Weighted clusters for the spin-1/2 J–Q model on an eight-coordinated tetragonal net, J = (0.5, 1, 0.5), Q = 5

Spins 1/2 sit on an infinite eight-coordinated tetragonal net. Its 3D cell has four sites (A1 to A4), and A3(0,−1,0) is A3 shifted by (0,−1,0) cells. Each cell's 16 bonds form three symmetry classes:
class 1, J₁ = 0.5: A1–A3(0,−1,0), A1–A3(0,−1,−1), A2–A4(1,0,0), A2–A4(1,0,−1) (making chains)
class 2, J₂ = 1: A1–A1(0,0,1), A2–A2(0,0,1), A3–A3(0,0,1), A4–A4(0,0,1) (making chains)
class 3, J₃ = 0.5: A1–A2, A1–A2(0,0,1), A1–A4, A1–A4(0,0,1), A2–A3, A2–A3(0,0,−1), A3–A4, A3–A4(0,0,1) (making one-dimensional strands)
H = Σ J Sᵢ·Sⱼ − Q Σ R counts each bond once, with Q = 5 and ħ = 1. Each cell has a term R on the rings A1–A2–A3(0,0,−1)–A4, A1–A2–A3–A4(0,0,1), A1–A2(0,0,1)–A3–A4 and A1–A2(0,0,1)–A3(0,0,1)–A4(0,0,1). On a ring 1–2–3–4, R = Π₁₂Π₃₄ + Π₁₄Π₂₃, with the singlet projector Πᵢⱼ = 1/4 − Sᵢ·Sⱼ. Bound the ground-state energy per site, e.

Bounds are rounded outwards (lower ones down, upper ones up). Unless stated otherwise, gaps and percentages come from the printed numbers.

Let c₁, c₂, c₃ be the means of ⟨S·S⟩ over each class and r that of ⟨R⟩ over the rings. Then e = 0.5 c₁ + c₂ + c₃ − 5r. One bond has S·S = −3/4, 1/4 at total spin 0, 1, with levels −0.375, 0.125 in classes 1 and 3; −0.75, 0.25 in class 2. R lies between 0 and 3/2. Term by term, e ≥ −3 × 0.375 − 0.75 − 7.5 = −9.3750.

Any state bounds e from above. These repeat a unit along the given cell vectors, perhaps with commuting or disjoint gates on top, so that interval arithmetic can evaluate them on the infinite lattice.
optimized unit | repeated by | e ≤
eight unentangled spins | (1,1,0) (1,−1,−1) (0,0,1) | −2.625 + 10⁻⁶
two 12-site clusters | (1,1,0) (1,−1,−1) (0,0,3) | −4.1492
two 12-site clusters joined by three 4-site gates | (1,1,0) (1,−1,0) (0,0,3) | −4.4717

For Anderson's cluster bound, spread one cell's total couplings, 2 for c₁, 4 for c₂, 4 for c₃ and −20 for r, over the matching terms in a cluster, to make an operator W. Averaged over its symmetry copies, ⟨W⟩ = 4e in the ground state, so e ≥ λ/4 for its lowest eigenvalue λ. The weights can be tuned, and other terms added with weights that cancel over equivalent places, since neither changes that average. These are five of 38 clusters tried with tuned weights, each the best trade-off of bound and simplicity in its size range, except IV, picked as a weaker contrast:
I, A1 with seven of its eight neighbours and one further site: A1, A1(0,0,1), A2(0,0,1), A4(0,0,1), A2, A4, A1(0,0,−1), A3, A3(0,−1,−1)
II, a triangle with six of its 14 neighbours and two further sites: A1, A1(0,0,1), A3(0,−1,0), A2(0,0,1), A4(0,0,1), A3, A3(0,0,1), A2, A4, A2(0,0,2), A4(0,0,2)
III, a triangle with six of its 14 neighbours and four further sites: A1, A1(0,0,1), A3(0,−1,0), A2(0,0,1), A4(0,0,1), A3, A3(0,0,1), A2, A4, A2(0,0,2), A4(0,0,2), A3(0,0,−1), A3(0,0,2)
IV, a class-2 bond with nine of its eleven neighbours and two further sites: A1, A1(0,0,1), A3(0,−1,0), A3(0,−1,1), A3(0,−1,−1), A1(0,0,−1), A1(0,0,2), A2, A4, A2(0,0,2), A4(0,0,2), A3, A3(0,0,1)
V, A1 with its eight neighbours and seven further sites: A1, A2, A4, A2(0,0,1), A4(0,0,1), A3, A1(0,0,1), A1(0,0,−1), A3(0,−1,0), A3(0,−1,−1), A3(0,0,1), A3(0,0,−1), A2(0,0,−1), A4(0,0,−1), A2(0,0,2), A4(0,0,2)

The table has certified lower bounds on e, with the number of free weights in brackets. The gap is from a row's best bound to the best trial state's energy, relative to 3.8467, that state's depth below the infinite-temperature energy −0.625.
cluster | sites | bonds by class | equal weights | tuned weights | added pair terms | added four-site terms | gap | seconds
I | 9 | 2+4+12 | −5.3663 | −4.8546 (10) | −4.8012 (15) | −4.7359 (85) | 6.9% | 1
II | 11 | 2+6+16 | −4.7870 | −4.7803 (6) | −4.7225 (10) | −4.7095 (107) | 6.2% | 4
III | 13 | 2+8+20 | −5.1144 | −4.6992 (9) | −4.6837 (17) | not run | 5.5% | 2
IV | 13 | 6+6+12 | −8.1339 | −5.4511 (7) | −5.2193 (15) | not run | 19% | 2
V | 16 | 4+11+24 | −4.7608 | −4.6697 (13) | −4.6528 (28) | not run | 4.7% | 36
On V, tuned weights close 32% of the gap from −4.7608 and added pair terms 5.8%. The 11 sites of II beat the 13 of IV by 0.5098.

Number the sites of III from 1 to 13. Each row's terms share its weight evenly.
for | terms | equal weight | mean in a ground state of that W | tuned weight
c₁ | 1–3, 2–3 | 2 | −0.058 | 2
c₂ | 1–2 | 0.5 | 0.036 | 2
c₂ | 4–8, 4–10, 5–9, 5–11 | 2 | 0.074 | 2.6
c₂ | 6–7 | 0.5 | 0.138 | 1.6
c₂ | 6–12, 7–13 | 1 | 0.106 | −2.2
c₃ | 1–4, 1–5, 2–4, 2–5 | 0.8 | −0.233 | 12.5
c₃ | 1–8, 1–9, 2–10, 2–11 | 0.8 | −0.396 | −1.4
c₃ | 4–6, 4–7, 5–6, 5–7 | 0.8 | −0.391 | 3.3
c₃ | 6–8, 6–9, 7–10, 7–11 | 0.8 | −0.234 | −1.5
c₃ | 8–12, 9–12, 10–13, 11–13 | 0.8 | −0.489 | −8.9
r | 1–4–7–5, 2–4–6–5 | −5 | 0.821 | −5.5
r | 1–4–6–9, 1–8–6–5, 2–4–7–11, 2–10–7–5 | −10 | 0.885 | −8.8
r | 1–8–12–9, 2–10–13–11 | −5 | 1.265 | −5.7
Equal weights let r be 0.821 on 1–4–7–5 but 1.265 on the equivalent 1–8–12–9. Tuning gives these two terms the weights −2.8 and −2.9, and both means become 0.886 in a mixture of the tuned W's lowest states. For total Sᶻ = 1/2, 3/2, 5/2, 7/2, 9/2, W's lowest levels are −18.7981, −18.7981, −18.5285, −16.2009, −13.7736, and no other sector goes below the least of them. With these rounded weights, interval Cholesky factorization proves W ≥ −18.7982, so e ≥ −4.6996. The table's −4.6992 comes from a separate certificate, with the weights tuned to seven decimals.

That optimum still tells apart operators that the lattice makes equivalent. Added terms equalize the sets (a) and (b) in turn, each the best of up to four tried, using three of the eight further free weights.
set | added terms | mean just before its turn | weight
(a) | S·S on 1–13, 2–12 | 0.075 | −0.75
(a) | S·S on 8–11, 9–10 | 0.118 | 0.75
(b) | S·S on 1–6, 2–7 | 0.222 | −1.37
(b) | S·S on 4–5 | 0.223 | −2.92
(b) | S·S on 8–9, 10–11 | 0.234 | 4.29
The 13 earlier weights are now 2, 0.42, 5.91, −0.44, −1.89, 9.25, 2.44, −0.47, 1.86, −9.08, −6.36, −7.95, −5.69. With this rounding, W ≥ −18.7430, so e ≥ −4.6858, a gain of 0.0138. With unrounded weights, the two steps bring 46% and 54% of the gain. The table's −4.6837 comes from a separate certificate, with all 17 free weights tuned to seven decimals.

The best lower bound is the table's entry for V with added pair terms, whose certificate isn't printed. So −4.6528 ≤ e ≤ −4.4717, which is 1.8467 to 2.0278 below the unentangled state's −2.625. Diagonalizing 20 sites with periods (1,0,0) (0,1,3) (0,1,−2) gives an uncertified −4.5757.
uncertified mean | optimum of cluster V | best trial state | difference × coefficient in e
c₁ | −0.0555 | −0.0051 | 0.0252
c₂ | 0.0902 | 0.0824 | −0.0078
c₃ | −0.3189 | −0.3155 | 0.0034
r | 0.8793 | 0.8472 | 0.1605
The last column adds up to 0.1813, which differs from cluster V's gap of 0.1811 owing to rounding.

Retuning cluster III, without added terms, at other values of Q gives these bounds, beside its uncertified means:
Q | e ≥ | c₁ | c₂ | c₃ | r
2 | −2.0522 | −0.14 | 0.08 | −0.31 | 0.87
3 | −2.9308 | −0.12 | 0.10 | −0.32 | 0.88
4 | −3.8140 | −0.11 | 0.10 | −0.32 | 0.88
6 | −5.5856 | −0.10 | 0.11 | −0.32 | 0.89
7 | −6.4726 | −0.09 | 0.11 | −0.32 | 0.89
9 | −8.2481 | −0.08 | 0.11 | −0.32 | 0.89
Used as a trial state at another Q, the original ground state has energy e + (−r)(Q − 5), which can't be below that row's bound. Since e ≤ −4.4717, Q = 9 gives r ≤ (−8.2481 + 4.4717)/(−4) ≤ 0.945 and Q = 2 gives r ≥ (−2.0522 + 4.4717)/3 ≥ 0.806.